Casimir bounds for spins 2 on a truncated tetrahedron

All 12 sites have spin s = 2. H = Σ J Sᵢ·Sⱼ over 18 bonds:
J = 1 on the path 1–2–…–12, 1–11, 1–12, 2–4, 3–9, 5–7, 6–12, 8–10
Bound E₀, the lowest of its 2.4×10⁸ energies, by splitting H into solvable pieces.

Bounds are rounded outwards (lower ones down, upper ones up). Gaps, the slack and its shares come from the printed numbers.

If H is a sum of pieces, E₀ is at least the sum of their lowest eigenvalues. S(A) sums the spins on the sites A, so S(A)² = Σ s(s+1) + 2Σ Sᵢ·Sⱼ. Two such spins of sizes a and b, coupled to c (written a ⊗ b → c), have S(A)·S(B) = [c(c+1) − a(a+1) − b(b+1)]/2. Images are under the 24 symmetries generated by (1 2)(3 11)(4 12)(5 6)(9 10), (3 4)(5 9)(6 10)(7 8)(11 12) and (1 9 5)(2 3 4)(6 11 8)(7 12 10).

Minimizing each bond, E₀ ≥ −18×2×(2 + 1) = −108. That would need S₁·S(2,11,12) = −3×6 = −18, below its minimum −14.

A star is a site with some of its neighbours. A linear program shares the couplings among stars:
  0.5 S₁·S(2,11,12) ≥ −0.5×2×(6 + 1) = −7 [12 images]
Pairs in several pieces get their full J: 2×0.5 = 1 on 1–2, 1–11 (and pairs equivalent by symmetry). So E₀ ≥ −12×7 = −84. No weights do better: ⟨Sᵢ·Sⱼ⟩ = −6 on 1–2, 3–9, 4–5, 6–12, 7–8, 10–11; −4 on 1–11, 1–12, 2–3, 2–4, 3–4, 5–6, 5–7, 6–7, 8–9, 8–10, 9–10, 11–12 obeys all such inequalities at this energy. But it makes S(1,11,12)² = 18 + 2×(−3×4) = −6, below its minimum 0.

Adding triangles:
  0.5 S(1,11,12)² ≥ 0; likewise S(2,3,4)², S(5,6,7)² and S(8,9,10)²
  S₁·S₂ ≥ −2×(2 + 1) = −6; likewise S₃·S₉, S₄·S₅, S₆·S₁₂, S₇·S₈ and S₁₀·S₁₁
Subtract the squares' s(s+1) terms, 6×6 = 36. So E₀ ≥ −6×6 − 36 = −72.

S(A)², S(B)² and S(A)·S(B) commute, so mixed pieces are solvable too, bonded or not:
  −0.116 S(1,2)·S(3,4,11,12) + 0.098 S(1,2)² + 0.028 S(3,4,11,12)² is least at 0 ⊗ 0 → 0: −0.116×0 + 0.098×0 + 0.028×0 = 0 [6 images]
  −0.056 S(1,11,12)·S(2,3,4) + 0.024 S(1,11,12)² + 0.024 S(2,3,4)² is least at 6 ⊗ 6 → 12: −0.056×36 + 0.024×42 + 0.024×42 = 0 [6 images]
  0.43 S₁·S(2,11,12) + 0.086 S(2,11,12)² is least at 2 ⊗ 5 → 3: 0.43×(−12) + 0.086×30 = −2.58 [12 images]
Pairs in several pieces get their full J: 2×0.43 + 0.196 − 0.056 = 1 on 1–2; 0.172 − 0.056 − 0.116 = 0 on 1–3; 0.056 − 0.056 = 0 on 1–5, 1–7; 2×0.43 + 0.172 + 0.056 + 3×0.048 − 2×0.116 = 1 on 1–11 (and pairs equivalent by symmetry). Subtract the squares' s(s+1) terms, 5.808×6 = 34.848. So E₀ ≥ −12×2.58 − 34.848 = −65.808.

Any state's mean energy bounds E₀ from above. A collinear state with 2, 3, 5, 6, 8, 11 down frustrates 1–12, 2–3, 5–6, 9–10 and gives −14×4 + 4×4 = −40. In a coupled state Sᵢ acts as gᵢS(A) (projection theorem), with g = 1 at first. Joining A to B adds the energy K times the product S(A)·S(B), where K = Σ J gᵢgⱼ over the bonds between them:
  Align S(2,11) to 4: g = 1/2.
  Align S(3,8) to 4: g = 1/2.
  Align S(4,7) to 4: g = 1/2.
  S(2,11) with S₁₀, 4 ⊗ 2 → 2: product (6 − 20 − 6)/2 = −10, K = 1×(1/2) = 0.5, energy −5; g scales by (20 − 10)/6 = 5/3 and −2/3.
  S₁ with S(2,10,11), 2 ⊗ 2 → 1: product (2 − 6 − 6)/2 = −5, K = 2×1×(5/6) = 5/3, energy −25/3; g scales by 1/2 and 1/2.
  S(1,2,10,11) with S₆, 1 ⊗ 2 → 3: product (12 − 2 − 6)/2 = 2, K = 0, energy 0; g scales by (2 + 2)/12 = 1/3 and 2/3.
  S(3,8) with S₉, 4 ⊗ 2 → 2: product (6 − 20 − 6)/2 = −10, K = 2×1×(1/2) = 1, energy −10; g scales by (20 − 10)/6 = 5/3 and −2/3.
  S(1,2,6,10,11) with S₁₂, 3 ⊗ 2 → 1: product (2 − 12 − 6)/2 = −8, K = 1×(1/6) + 1×(2/3) + 1×(5/36) = 35/36, energy −70/9; g scales by (12 − 8)/2 = 2 and −1.
  S(1,2,6,10,11,12) with S₅, 1 ⊗ 2 → 2: product (6 − 2 − 6)/2 = −1, K = 1×(4/3) = 4/3, energy −4/3; g scales by (2 − 1)/6 = 1/6 and 5/6.
  S(1,2,5,6,10,11,12) with S(3,8,9), 2 ⊗ 2 → 4: product (20 − 6 − 6)/2 = 4, K = 1×(5/108)×(5/6) + 1×(−1/27)×(5/6) + 1×(−2/3)×(−1/27) = 7/216, energy 7/54; g scales by 1/2 and 1/2.
  S(1,2,3,5,6,8…12) with S(4,7), 4 ⊗ 4 → 0: product (0 − 20 − 20)/2 = −20, K = 1×(5/216)×(1/2) + 4×1×(5/12)×(1/2) + 1×(1/9)×(1/2) = 389/432, energy −1945/108.
So E₀ ≤ −5 − 25/3 − 10 − 70/9 − 4/3 + 7/54 − 1945/108 = −5435/108, with S = 0.

method | certified E₀ | relative gap to −58.042
18 bonds | ≥ −108.000 | 86%
+ 48 stars | ≥ −84.000 | 45%
+ 4 triangles | ≥ −72.000 | 24%
24 pieces as above | ≥ −65.808 | 13%
best mixed pieces found on pairs, ≤ 6 connected sites, stars or bicliques (<0.1 s) | ≥ −65.740 | 13%
SDP, ⟨O†O⟩ ≥ 0 for O linear in the spins (5 moments, <0.1 s) | ≥ −72.001 | 24%
SDP, O quadratic (117 moments, 0.2 s) | ≥ −60.026 | 3.4%
collinear | ≤ −40.000 | 31%
coupled | ≤ −50.324 | 13%
matrix-product state (80 multiplets kept, S = 0, 3 s) | ≤ −58.042 | 0

Uncertified ⟨Sᵢ·Sⱼ⟩, averaged over images, in the matrix-product state (coupled state in brackets): −4.88 (−4.64) on 1–2, −2.40 (−1.87) on 1–11. The last split's slack, −58.042 + 65.808 = 7.766, divides among its pieces by how far their means in that state (from unrounded correlations) exceed their minima:
piece | mean | minimum | share with images
−0.116 S(1,2)·S(3,4,11,12) + 0.098 S(1,2)² + 0.028 S(3,4,11,12)² | 0.685 | 0 | 53%
0.43 S₁·S(2,11,12) + 0.086 S(2,11,12)² | −2.395 | −2.58 | 29%
−0.056 S(1,11,12)·S(2,3,4) + 0.024 S(1,11,12)² + 0.024 S(2,3,4)² | 0.24 | 0 | 19%
Rounding makes the shares total 101%.